Choosing moments to bound the energy of a C₁₂H₈ dication with three squares in the Pariser–Parr–Pople model

The neutral parent is C₁₂H₈, with the SMILES C=CC1=CC2=C3C=C(C=C)C3=C12. Its 12 carbons, numbered in that order, have one π orbital each, and the 14 bonds are 1–2–…–10, 11–12, 3–12, 5–12, 6–11 and 8–11. The Hamiltonian is H = −t Σ hᵢⱼ + U Σ nᵢ↑nᵢ↓ + Σ Vᵢⱼ(nᵢ − 1)(nⱼ − 1), where hᵢⱼ = Σσ (c†ᵢσ cⱼσ + h.c.) hops along a bond. Here t = 2.4 eV and U = 8 eV. The geometry is idealized as flat, with bonds of 1.4 Å, regular rings, radial bonds from the rings and 120° angles in the chains; 1–2–3–12 and 11–8–9–10 are trans. The last sum has each pair of atoms once. At r Å apart, Vᵢⱼ is the screened form U/(2√(1 + 0.6117r²)) rounded to 0.01 eV, which at the shortest distances gives 2.70 eV at 1.40 Å, 2.17 eV at 1.98 Å and 1.87 eV at 2.42 Å.

E₀ is the lowest energy of this finite lattice model with 10 π electrons. Which of nine families of constraints raise a lower bound on it most?

Bounds are rounded outwards (lower ones down, upper ones up), and in the table of candidates, shares between 1.5% and 2% are rounded down. Unless stated otherwise, gaps and percentages come from the printed numbers.

The Hückel levels are ±6.449, ±4.627, ±3.205, ±2.250, ±1.378 and ±0.645 eV, so 10 free electrons close a shell below a gap of 0.733 eV, at a total of −35.82 eV. With the interaction, the best determinant found, which breaks spin symmetry with |n↑ − n↓| up to 0.50, gives E₀ ≤ −23.548 eV, and a Lanczos vector of spin 0 over 627,264 determinants gives E₀ ≤ −25.715 eV. Their difference, 2.167 eV, serves as the correlation energy.

A ground state makes the matrix ⟨A†B⟩ positive semidefinite for A, B in any list of operators, and has ⟨A†(Σnᵢ − 10)⟩ = 0, so the least ⟨H⟩ under these conditions is a lower bound. The first list has 1, cᵢσ, nᵢ, nᵢ↑nᵢ↓, cᵢ↑cᵢ↓, the spins Sᵢ and their adjoints. Averaging over spin rotations and the symmetry (1↔10, 2↔9, 3↔8, 4↔7, 5↔6, 11↔12) leaves 258 unknown moments, and the bound is −35.574 eV. No state has the optimal moments found. They make atom 11 empty, single and double with probabilities p₀ = 0.049, p₁ = 0.951 and p₂ = 0.000, for which Cauchy–Schwarz limits √(⟨h₆,₁₁⟩² + ⟨h₈,₁₁⟩² + ⟨h₁₁,₁₂⟩²) to √(8p₁)(√p₀ + √p₂) = 0.61, yet they have √(0.443² + 0.986² + 1.402²) = 1.77.

At atom 3 the equations of motion are
  [c₃↑, H] = −2.4c₂↑ − 2.4c₄↑ − 2.4c₁₂↑ + 8n₃↓c₃↑ + φc₃↑,
  [n₃↓c₃↑, H] = 8n₃↓c₃↑ + φn₃↓c₃↑ − 2.4(n₃↓c₂↑ − S⁻₃c₂↓ + c†₂↓c₃↑c₃↓) − 2.4(n₃↓c₄↑ − S⁻₃c₄↓ + c†₄↓c₃↑c₃↓) − 2.4(n₃↓c₁₂↑ − S⁻₃c₁₂↓ + c†₁₂↓c₃↑c₃↓),
where φ = 2.7(n₂ − 1) + 2.7(n₄ − 1) + 2.7(n₁₂ − 1) + 2.17(n₅ − 1) + … is the potential of the other atoms.
They suggest some of these nine candidates, each taken together with adjoints, spin-rotated images and i ↔ j:
- Hubbard operators: nᵢ↓cᵢ↑ on the 12 atoms
- bond hops: c†ᵢσ cⱼσ′ on the 14 bonds
- bond pairs: cᵢσ cⱼσ′ on the 14 bonds
- spin-dressed electrons: Sᶻᵢcⱼ↑ + S⁻ᵢcⱼ↓ on the 14 bonds
- charge-dressed electrons: nᵢcⱼ↑ on the 14 bonds
- spin-dressed Hubbard operators: Sᶻᵢ(nⱼ↓ − ½)cⱼ↑ + S⁻ᵢ(nⱼ↑ − ½)cⱼ↓ on the 14 bonds
- distant charge dressings: nᵢcₖ↑ on the 16 pairs i, k two bonds apart
- two-site density matrices: ρ ⪰ 0 on the 14 bonds
- stationarity conditions: ⟨[H, A†B]⟩ = 0, true of any eigenstate, for A and B of the form cᵢ↑ or nᵢ↓cᵢ↑

Each round tries every candidate left. The table gives the share of the remaining gap that it closes, and the best is kept. A row ends when its family is kept, and too large means over 3500 moments. Nothing tried in round 6 reaches 2%, so we stop there. Figures for sets whose bounds aren't printed use unrounded values.

candidate | round 1 | round 2 | round 3 | round 4 | round 5 | round 6
Hubbard operators | 63%
bond hops | 52% | 26% | 9% | 19% | 5%
bond pairs | 31% | 8% | 1% | 0% | 0% | 1.6%
spin-dressed electrons | 0% | 28% | 34%
charge-dressed electrons | 23% | 38%
spin-dressed Hubbard operators | 0% | 6% | 7% | 9% | too large | too large
distant charge dressings | 1.9% | 22% | 24% | 33%
two-site density matrices | 33% | 24% | 1.9% | 0.1% | 0% | 1.7%
stationarity conditions | 0% | 0% | 0% | 0% | 0% | 0.1%

round | added | moments | largest block | seconds for the kept set | E₀ ≥ | gap/correlation energy
1 | Hubbard operators | 360 | 12 | 0.2 | −29.410 | 171%
2 | charge-dressed electrons | 814 | 26 | 0.8 | −27.991 | 105%
3 | spin-dressed electrons | 1552 | 40 | 7.5 | −27.218 | 69%
4 | distant charge dressings | 2640 | 56 | 23 | −26.723 | 47%
5 | bond hops | 2924 | 56 | 28 | −26.675 | 44%

The spin-dressed electrons work together with the Hubbard operators: they raise the bound by under 0.001 eV in round 1, but by 1.024 eV in round 2. Once the Hubbard operators are in, the gain from bond hops falls from 5.154 eV to 0.977 eV. Leaving one family out of the final set multiplies its gap by 2.3 (Hubbard operators), 1.56 (charge-dressed electrons), 1.75 (spin-dressed electrons), 1.27 (distant charge dressings) and 1.05 (bond hops).

Here are some uncertified moments of the optima found, beside the symmetry-averaged trial state's. Spin correlations are left out where the energy needn't fix them yet.

moment | round 1 | round 2 | round 5 | trial state
⟨n₁⟩ | 0.762 | 0.780 | 0.756 | 0.719
⟨n₂⟩ | 0.849 | 0.881 | 0.890 | 0.899
⟨n₃⟩ | 0.845 | 0.821 | 0.806 | 0.748
⟨n₄⟩ | 0.815 | 0.812 | 0.812 | 0.835
⟨n₅⟩ | 0.856 | 0.845 | 0.849 | 0.846
⟨n₁↑n₁↓⟩ | 0.033 | 0.045 | 0.049 | 0.049
⟨n₂↑n₂↓⟩ | 0.104 | 0.125 | 0.133 | 0.141
⟨n₃↑n₃↓⟩ | 0.092 | 0.091 | 0.100 | 0.097
⟨n₄↑n₄↓⟩ | 0.055 | 0.051 | 0.069 | 0.092
⟨n₅↑n₅↓⟩ | 0.088 | 0.089 | 0.102 | 0.114
⟨h₁₂⟩ | 1.426 | 1.396 | 1.391 | 1.426
⟨h₂₃⟩ | 1.014 | 1.085 | 1.088 | 1.074
⟨h₃₄⟩ | 0.958 | 0.909 | 0.863 | 0.773
⟨h₃,₁₂⟩ | 0.854 | 0.828 | 0.852 | 0.890
⟨h₄₅⟩ | 1.079 | 1.091 | 1.121 | 1.284
⟨S₁·S₂⟩ | – | – | −0.302 | −0.306
⟨S₂·S₃⟩ | – | – | −0.167 | −0.145
⟨S₃·S₄⟩ | – | – | −0.125 | −0.079
⟨S₃·S₁₂⟩ | – | – | −0.128 | −0.106

The mean occupations per one-electron orbital, each rounded on its own, are:

level | round 1 | round 2 | round 5 | trial state
−6.449 | 1.982 | 1.974 | 1.960 | 1.958
−4.627 | 1.956 | 1.950 | 1.937 | 1.938
−3.205 | 1.879 | 1.901 | 1.908 | 1.911
−2.250 | 1.702 | 1.739 | 1.817 | 1.845
−1.378 | 1.431 | 1.402 | 1.507 | 1.842
−0.645 | 0.731 | 0.668 | 0.490 | 0.135
0.645 | 0.153 | 0.171 | 0.124 | 0.083
1.378 | 0.104 | 0.094 | 0.113 | 0.115
2.250 | 0.051 | 0.042 | 0.056 | 0.063
3.205 | 0.011 | 0.035 | 0.042 | 0.046
4.627 | 0.0004 | 0.015 | 0.025 | 0.035
6.449 | 0.0002 | 0.008 | 0.019 | 0.029

With the multipliers checked in interval arithmetic, the families kept give −26.675 ≤ E₀ ≤ −25.715 eV. For the plain Hubbard model on the same graph, in units of t, here is the bracket with the first list and Hubbard operators, and the share of it that one more family closes.

model | Hubbard, U = 1t | Hubbard, U = 2t | Hubbard, U = 4t
E₀ ≤ | −13.016 | −11.502 | −9.409
E₀ ≥ | −13.317 | −12.270 | −10.951
bond hops | 1% | 3% | 5%
bond pairs | 0% | 0% | 0.1%
spin-dressed electrons | 55% | 54% | 54%
charge-dressed electrons | 22% | 19% | 20%
spin-dressed Hubbard operators | 6% | 8% | 13%
distant charge dressings | 18% | 14% | 10%
two-site density matrices | 4% | 7% | 13%
stationarity conditions | 0.2% | 1% | 1%